Classical spins with Kitaev and off-diagonal terms on the honeycomb lattice, with J₁, K₁ and Γ₁

The infinite honeycomb lattice consists of the integer points (x, y) with x − y not divisible by 3, with metric R² = x² + xy + y². Each site has a classical unit vector S in three dimensions, and each pair of class 1 has the energy J₁ S·S′ + K₁ S_γS′_γ − Γ₁ n_αn_β(S_αS′_β + S_βS′_α). For the separation (x, y) from S to S′, n is the shortest integer vector along (x + y, −x, −y), γ is the axis on which n vanishes, and α, β are the axes on which n is not zero.

class | R² | example | pairs per site
1 | 1 | (1,0) to (0,1) | 3/2

Bound the ground-state energy per site, E₀, for (J₁, K₁, Γ₁) = (−6, −6, −1), (−2, 3, 1), (1, −1, −1) and (1, −2, 2).

Decimal bounds are rounded outwards (lower ones down, upper ones up). Gaps come from the printed bounds.

The Luttinger–Tisza method relaxes |S| = 1 on every site to ⟨|S|²⟩ = 1 on average. The energy is then a quadratic form in Fourier modes, so E₀ ≥ min λ(k), where λ is the lowest eigenvalue of Λ = ½ Σ M e^(ik·r), summed over the separations r from one sublattice to another, with M the matrix of a bond S·MS′. Here k·r = ux + vy, and the sublattices are those of (0,1) and (1,0). The nonzero upper entries are
Λ(1x,2x) = (1/2)J₁(e^(i(u−v)) + e^(iv) + e^(−iu)) + (1/2)K₁ e^(i(u−v))
Λ(1x,2y) = Λ(1y,2x) = (1/2)Γ₁ e^(−iu)
Λ(1x,2z) = Λ(1z,2x) = (1/2)Γ₁ e^(iv)
Λ(1y,2y) = (1/2)J₁(e^(i(u−v)) + e^(iv) + e^(−iu)) + (1/2)K₁ e^(iv)
Λ(1y,2z) = Λ(1z,2y) = (1/2)Γ₁ e^(i(u−v))
Λ(1z,2z) = (1/2)J₁(e^(i(u−v)) + e^(iv) + e^(−iu)) + (1/2)K₁ e^(−iu)

Symmetric points of the zone, with some exact eigenvalues, are:
k₁ = (0°, 0°): (−3J₁ − K₁ − 2Γ₁)/2, (Γ₁ − 3J₁ − K₁)/2 (×2), (3J₁ + K₁ − Γ₁)/2 (×2), (3J₁ + K₁ + 2Γ₁)/2
k₂ = (120°, 0°): (−K₁ − 2Γ₁)/2, (K₁ − Γ₁)/2 (×2), (Γ₁ − K₁)/2 (×2), (K₁ + 2Γ₁)/2
k₃ = (120°, 60°): (−J₁ − K₁ − Γ₁)/2, (J₁ + K₁ + Γ₁)/2, and four more

For (−6, −6, −1), the largest singular value of M is 12 in class 1, so term by term E₀ ≥ −(3/2)·12 = −18.
In floating point, λ = −13, −4, −13/2 at the symmetric points. The least found is −13, at k₁. A grid of N steps along each reciprocal period misses at most B(2π/N)²/8, where B sums bounds on Λ's second derivatives in those phases. With B = 62/9, the grids N = 8, 64, 8192 (refined only where needed, in interval arithmetic) each have the least λ = −13, and so prove E₀ ≥ −13.54, −13.0083, −13.0001, in 0.1 s.
Parallel spins along (1,1,1) have energies per site, coupling by coupling, of (−9, −3, −1) and E = −13. So −13.0001 ≤ E₀ ≤ −13. Relative to the size of the upper bound, the gaps were 38% (terms) and 0.00077% (Luttinger–Tisza, all from the grid and rounding).

For (−2, 3, 1), the largest singular value of M is 3 in class 1, so term by term E₀ ≥ −(3/2)·3 = −9/2.
Here λ = −2, −5/2, −2.6861 at the symmetric points. The least found is −2.6861, at k₃. With B = 16/9, the grids N = 8, 64, 8192 each have the least λ = −2.6861, and so prove E₀ ≥ −2.83, −2.6883, −2.6862.
Collinear spins with periods (1,1), (3,−3), pointing along [−967,180,180] at (1,0), (2,0); [967,−180,−180] at (0,1), (0,2), have energies (−1, −1.30558, −0.38056) and E ≤ −2.6861. So −2.6862 ≤ E₀ ≤ −2.6861. The gaps were 68% (terms) and 0.0037% (Luttinger–Tisza, all from the grid and rounding).

For (1, −1, −1), the largest singular value of M is 2 in class 1, so term by term E₀ ≥ −(3/2)·2 = −3.
Here λ = −3/2, −3/2, −3/2 at the symmetric points. The least found is −3/2, at every k sampled. With B = 10/9, the grids N = 8, 64, 512 each have the least λ = −3/2, and so prove E₀ ≥ −1.586, −1.5014, −1.5001, in 10 s.
Collinear spins with periods (1,1), (−1,2), pointing along [0,−1,1] at (1,0); [0,1,−1] at (0,1), have energies (−3/2, 1/2, −1/2) and E = −3/2. So −1.5001 ≤ E₀ ≤ −3/2. The gaps were 100% (terms) and 0.0067% (Luttinger–Tisza, all from the grid and rounding).

For (1, −2, 2), the largest singular value of M is 3 in class 1, so term by term E₀ ≥ −(3/2)·3 = −9/2.
Here λ = −5/2, −2, −2.0616 at the symmetric points. The least found is −2.6388, at k = (48.6°, 0°). With B = 16/9, the grids N = 8, 64, 8192 have the least λ = −2.6369, −2.6388, −2.6388, and so prove E₀ ≥ −2.78, −2.6410, −2.6389, in 0.9 s. The eigenvector there is elliptical, with axis ratio 0.57 on the first sublattice.
Noncoplanar spins, optimized in the 14-site cell with periods (3,0), (−2,7) (directions not listed), have energies (−0.4030, −0.3081, −1.8782) and E ≤ −2.5893. So −2.6389 ≤ E₀ ≤ −2.5893. The gaps were 74% (terms) and 1.9% (Luttinger–Tisza).